Electrons at fillings 2/9, 2/5 and 2/3 of graphene's N = 1 Landau level, between two metal gates

Spin-polarized electrons on the infinite plane are confined to graphene's N = 1 Landau level, with ν particles per flux quantum. Lengths are in magnetic lengths ℓ, and energies in e²/ℓ. Metal planes lie at distance 3 on both sides. The pair potential is v(r) = Σⱼ (−1)ʲ/√(r² + 36j²), summed over all integers j, with transform v̂(k) = 2π tanh(3k)/k. The level's form factor is F = 1 − (1/4)x, with x = k². We bound ε, the least interaction energy per particle less the uniform mean field, in this projected model.

Bounds are rounded outwards: lower ones and their terms down, and upper ones (the trial states' energies) up. Gaps and percentages come from the printed numbers.

The guiding centres Rⱼ have a structure factor s = ⟨|Σⱼ exp(ik·Rⱼ)|²⟩/N ≥ 0, averaged over angles and without the mean density's peak. Write x = k² and [f] = ∫s f exp(−x/2) dx. A particle has on average aₘ = 2ν − 2(−1)ᵐ + [Lₘ] ≥ 0 partners of relative angular momentum m, with Laguerre's Lₘ(x). The statistics make aₘ = 0 for even m. Pairs of holes can't be negative in number either, so aₘ ≥ 8 − 4/ν for odd m. With U = (1 − (1/4)x)² v̂/(4π), ε = ε₀ + [U]/2, where ε₀ = −½∫U exp(−x/2) dx = −0.32257, rounded down. Since s ≥ 0, any W ≤ U has [W] ≤ [U]. A certificate is a W whose moment the constraints bound from below. Interval arithmetic proves each inequality for all x > 0.

Those are the pair constraints. For three-fermion operators O, ⟨O†O + OO†⟩ ≥ 0 gives matrix conditions on the same unknowns. T2 is for a pair with odd m and a hole with angular momentum j about it, up to some m + j. Its diagonal is aₘ/4 + [ψ] ≥ 1, where ψ = 2(i!/(i + l)!) xˡ Lᵢ⁽ˡ⁾(x)² exp(−x/2), i = min(m, j) and l = |m − j|. T1 is for three particles, up to some total angular momentum, and starts with 3a₁ + a₃ ≥ 16 − 16/(3ν).

ν = 2/9.
W = 0.2763L₀ + 0.1286L₁ + 0.0558L₂ + 0.0122L₃ = 0.4729 − 0.2768x + 0.0924x²/2 − 0.0122x³/6 ≤ U

x | 0.5 | 1 | 1.9 | 4 | 7.7 | 10 | 15
U | 0.5260 | 0.2799 | 0.0999 | 0 | 0.1542 | 0.3558 | 0.9763
W | 0.3458 | 0.2403 | 0.0998 | −0.0252 | 0.1525 | 0.2916 | −0.1466

So [W] = 0.3826 − 0.9458ν + 0.1286a₁ + 0.0122a₃, and ε ≥ −0.32257 + 0.08621 = −0.23636.

ν = 2/5.
W = 0.2221L₀ + 0.0956L₁ + 0.0422L₂ + 0.0079L₃ − 0.0001L₄ = 0.3677 − 0.2033x + 0.0653x²/2 − 0.0075x³/6 − 0.0001x⁴/24 ≤ U

x | 0.5 | 1 | 2 | 2.8 | 4 | 7.2 | 10 | 15
U | 0.5260 | 0.2799 | 0.0884 | 0.0269 | 0 | 0.1193 | 0.3558 | 0.9763
W | 0.2741 | 0.1958 | 0.0816 | 0.0267 | −0.0042 | 0.1188 | 0.3080 | 0.2348

So [W] ≥ 0.04830 + 0.0719a₁ + 0.0079(3a₁ + a₃ − 8/3), and ε ≥ −0.32257 + 0.02415 = −0.29842.

ν = 2/3. Use T2 for m = 1 and j = 2, with ψ = x(2 − x)² exp(−x/2). The optimum with pair constraints alone violates it, with a₁/4 + [ψ] = 0.925.
W = 0.2301L₀ + 0.105125L₁ + 0.0369L₂ + 0.0034L₃ + 0.0177ψ = 0.375525 − 0.189125x + 0.0471x²/2 − 0.0034x³/6 + 0.0177ψ ≤ U

x | 0.5 | 1 | 2.4 | 4 | 5.9 | 12.8
U | 0.5260 | 0.2799 | 0.0516 | 0 | 0.0464 | 0.6764
W | 0.3023 | 0.2201 | 0.0515 | −0.0021 | 0.0462 | 0.6687

So [W] = 0.04215 + 0.0905(a₁ − 2) + 0.0177(a₁/4 + [ψ] − 1) + 0.0034(3a₁ + a₃ − 8), and ε ≥ −0.32257 + 0.02107 = −0.30150.

Upper bounds come from Hartree–Fock states. Uniform occupation gives νε₀, and each density wave adds its direct energy less its exchange. Laughlin's 1/p state has aₘ = 0 for m < p, so its energy is at most the largest that the constraints then allow. Two crystals that converged poorly are left out.

State | ν = 2/9 | ν = 2/5 | ν = 2/3
uniform occupation | −0.0716 | −0.1290 | −0.2150
stripes | −0.1769 (period 4.7) | −0.2302 (period 4.1) | −0.2685 (period 4.2)
triangular Wigner crystal | −0.2105 | −0.2491 | −0.2817 (of holes)
Laughlin fluid | −0.0264 (1/3 with quasiholes) | – | –
triangular crystal of 2-particle bubbles | – | −0.2224 | −0.2592 (of holes)
triangular crystal of 3-particle bubbles | – | −0.1879 | –
domains of Laughlin's 1/3 and 2/3 | – | −0.1480 | −0.2578

Optimized lower bounds follow, first from the pair constraints up to a given m, and last with one group of them left out.

Constraints | ν = 2/9 | ν = 2/5 | ν = 2/3 | Time
s ≥ 0 alone | −0.3226 | −0.3226 | −0.3226 | –
m ≤ 1 | −0.2917 | −0.3181 | −0.3166 | 0.03 s
m ≤ 3 | −0.2362 | −0.3044 | −0.3028 | 0.05 s
m ≤ 5 | −0.2297 | −0.3011 | −0.3028 | 0.04 s
m ≤ 7 | −0.2292 | −0.3011 | −0.3028 | 0.05 s
m ≤ 11 | −0.2290 | −0.2999 | −0.3020 | 0.08 s
m ≤ 15 | −0.2288 | −0.2998 | −0.3017 | 0.09 s
m ≤ 19 | −0.2286 | −0.2998 | −0.3017 | 0.1 s
pairs and T1 to 15 | −0.2286 | −0.2966 | −0.3017 | 0.2 s
pairs and T2 to 4 | −0.2286 | −0.2998 | −0.3008 | 0.1 s
pairs and T2 to 10 | −0.2279 | −0.2883 | −0.2972 | 0.4 s
pairs and T1 to 15 and T2 to 16 | −0.2255 | −0.2867 | −0.2963 | 1.0 s
m ≤ 19 without the statistics' zeros | −0.2289 | −0.3041 | −0.3025 | –
m ≤ 19 without aₘ ≥ 0 | −0.3157 | −0.3173 | −0.3017 | –
m ≤ 19 without hole pairs | – | – | −0.3196 | –

With gaps relative to the best trial state's gain over uniform occupation:
At ν = 2/9, −0.2255 ≤ ε ≤ −0.2105 (11%); T1 and T2 close 17% of the gap that pairs leave.
At ν = 2/5, −0.2867 ≤ ε ≤ −0.2491 (31%); T1 and T2 close 26% of the gap that pairs leave.
At ν = 2/3, −0.2963 ≤ ε ≤ −0.2817 (22%); T1 and T2 close 27% of the gap that pairs leave.

The first amplitudes at the relaxations' optima are uncertified, and 0 means under 0.0005.

m | 1 | 3 | 5 | 7
pseudopotential Vₘ | 0.292 | 0.112 | 0.0584 | 0.0355
ν = 2/9: aₘ with pair constraints | 0 | 0 | 0 | 3.39
with T1 and T2 | 0 | 0 | 1.15 | 0.92
in the best trial state | 0.03 | 0.31 | 1.03 | 1.64
ν = 2/5: aₘ with pair constraints | 0 | 2.04 | 4.32 | 0.12
with T1 and T2 | 0.06 | 2.94 | 1.82 | 0.80
in the best trial state | 0.58 | 2.01 | 2.11 | 1.28
ν = 2/3: aₘ with pair constraints | 2.00 | 2.19 | 4.48 | 2.45
with T1 and T2 | 2.00 | 2.74 | 3.18 | 2.64
in the best trial state | 2.14 | 2.70 | 3.04 | 2.76